Sturmian bounds for H₁₄¹³⁺ as a heptagonal antiprism

Nuclei 1–7 (charge 1) are at height z = 1.2, 2.3 from the z axis, at azimuths 0°, 360/7°, …, 2160/7°; nuclei 8–14 (charge 1) are at height z = −1.2, 2.3 from the z axis, at azimuths 180/7°, 540/7°, …, 2340/7°. They are held fixed. An electron in ℝ³, at distances r₁, …, r₁₄ from them, has H = −½Δ − 1/r₁ − … − 1/r₁₄ in atomic units. We enclose its ground energy E.

Bounds are rounded outwards (lower ones down, upper ones up). Gaps come from the printed bounds.

The point group D₇d makes all 14 sites equivalent. The table gives the distances Rᵢⱼ, the potential of the other charges Zⱼ, and ⟨H⟩ (rounded up) in each nucleus's own 1s orbital. Distances, overlaps and matrices are shown rounded, but used unrounded.
site | to 1–14 | Σ Zⱼ/Rᵢⱼ | 1s energy
1 | 1.996 (×2), 2.61 (×2), 3.60 (×2), 3.74 (×2), 4.48 (×2), 4.79 (×2), 5.19 | 3.92 | −4.34
Site 1 gives E ≤ −4.34, and merging all 14 units of charge gives E ≥ −98.

In the inner product of −½Δ + k²/2, k/rᵢ = Σₙ Pᵢₙ/n, where Pᵢₙ projects on the n² Sturmians of shell n about site i (hydrogen orbitals, all with exponent k). So H ≥ −k²/2 exactly when K = Σ ZᵢPᵢₙ/n is at most k (Birman–Schwinger). Past shell N, replacing 1/n by 1/(N+1) raises K and gives a lower bound on E, while replacing it by 0 gives an upper bound. As Σₙ Pᵢₙ = 1, either leaves a finite matrix.

For N = 1, K ≤ 7 + ½Σ ZᵢPᵢ₁, and that sum's nonzero eigenvalues are those of Mᵢⱼ = S(Rᵢⱼ)Zⱼ, with the overlap S(R) = (1+kR)e^(−kR). For a positive v, the top one lies between the least and greatest (Mv)ᵢ/vᵢ (Collatz–Wielandt). At k = 7.6, S(1.996) = 4.2×10⁻⁶ and the rest are under 0.0005. Each row sums to 1 + 2×4.2×10⁻⁶ + …, which unrounded is at most 1.001. So K ≤ 7 + 1.001/2 ≤ 7.6, and E ≥ −28.88.
For the upper bound, K ≥ Σ ZᵢPᵢ₁. At k = 1.58, S(1.996) = 0.177, S(2.61) = 0.083, S(3.60) = 0.023, S(3.74) = 0.019, S(4.48) = 0.0068, S(4.79) = 0.0044 and S(5.19) = 0.0025. Each row sums to 1 + 2×0.177 + 2×0.083 + 2×0.023 + 2×0.019 + 2×0.0068 + 2×0.0044 + 0.0025, which unrounded is at least 1.628. So K reaches 1.628 ≥ 1.58, and E ≤ −1.2482.

More shells, with k tuned, give these bounds in interval arithmetic. Only functions invariant under D₇d are needed, as the ground state is positive.
N | functions | tail 14/(N+1) | lower | upper | gap/(−E) | time
1 | 1 | 7 | −28.2 | −1.2 | 532% | 20 ms
2 | 4 | 14/3 | −14.3 | −1.9 | 244% | 20 ms
3 | 10 | 7/2 | −9.06 | −2.70 | 125% | 20 ms
4 | 20 | 14/5 | −6.64 | −3.43 | 63% | 30 ms
6 | 56 | 2 | −5.24 | −4.60 | 13% | 30 ms
8 | 120 | 14/9 | −5.104 | −5.005 | 1.9% | 60 ms
12 | 364 | 14/13 | −5.086 | −5.073 | 0.26% | 0.3 s
16 | 816 | 14/17 | −5.0826 | −5.0781 | 0.089% | 1.4 s
20 | 1540 | 2/3 | −5.0819 | −5.0797 | 0.043% | 5.1 s
From N = 12 to 20 the gap falls like N^−3.5. The upper bound passes site 1's −4.34 by N = 6. An uncertified Ritz calculation in 638 Gaussians gives −5.0810.

A cut only misprices the weight beyond it. Here, uncertified, are the N = 20 trial state's weights ⟨Pᵢₙ⟩ in percent, the Gaussians' ⟨1/rᵢ⟩ = −∂E/∂Zᵢ, and the same derivative of the N = 2 lower bound.
site | n=1 | 2 | 3 | 4 | 5 | 6 | 7 | n>7 | ⟨1/rᵢ⟩ | at N=2
1 | 1.9 | 5.0 | 10.6 | 17.1 | 20.2 | 18.2 | 13.9 | 13.1 | 0.389 | 2.03
So ⟨−½Δ⟩ ≈ −5.081 + 14×0.389 ≈ 0.37.

Multiplying every length by t, at N = 16, with the nuclear repulsion U ≥ 27.41/t:
t | E | gap/(−E) | E + U at least
0.25 | [−17.2958, −17.2935] | 0.013% | 92.3
0.5 | [−9.5465, −9.5438] | 0.028% | 45.2
0.75 | [−6.6234, −6.6201] | 0.050% | 29.9
1 | [−5.0826, −5.0781] | 0.089% | 22.3
1.25 | [−4.1306, −4.1242] | 0.16% | 17.7
1.5 | [−3.4848, −3.4755] | 0.27% | 14.7
2 | [−2.671, −2.649] | 0.83% | 11.0
E rises with t (Lieb–Simon), so each row's lower bound holds out to the next, starting from −98 at t = 0. That keeps E + U above hydrogen's −0.5 for all t ≤ 2.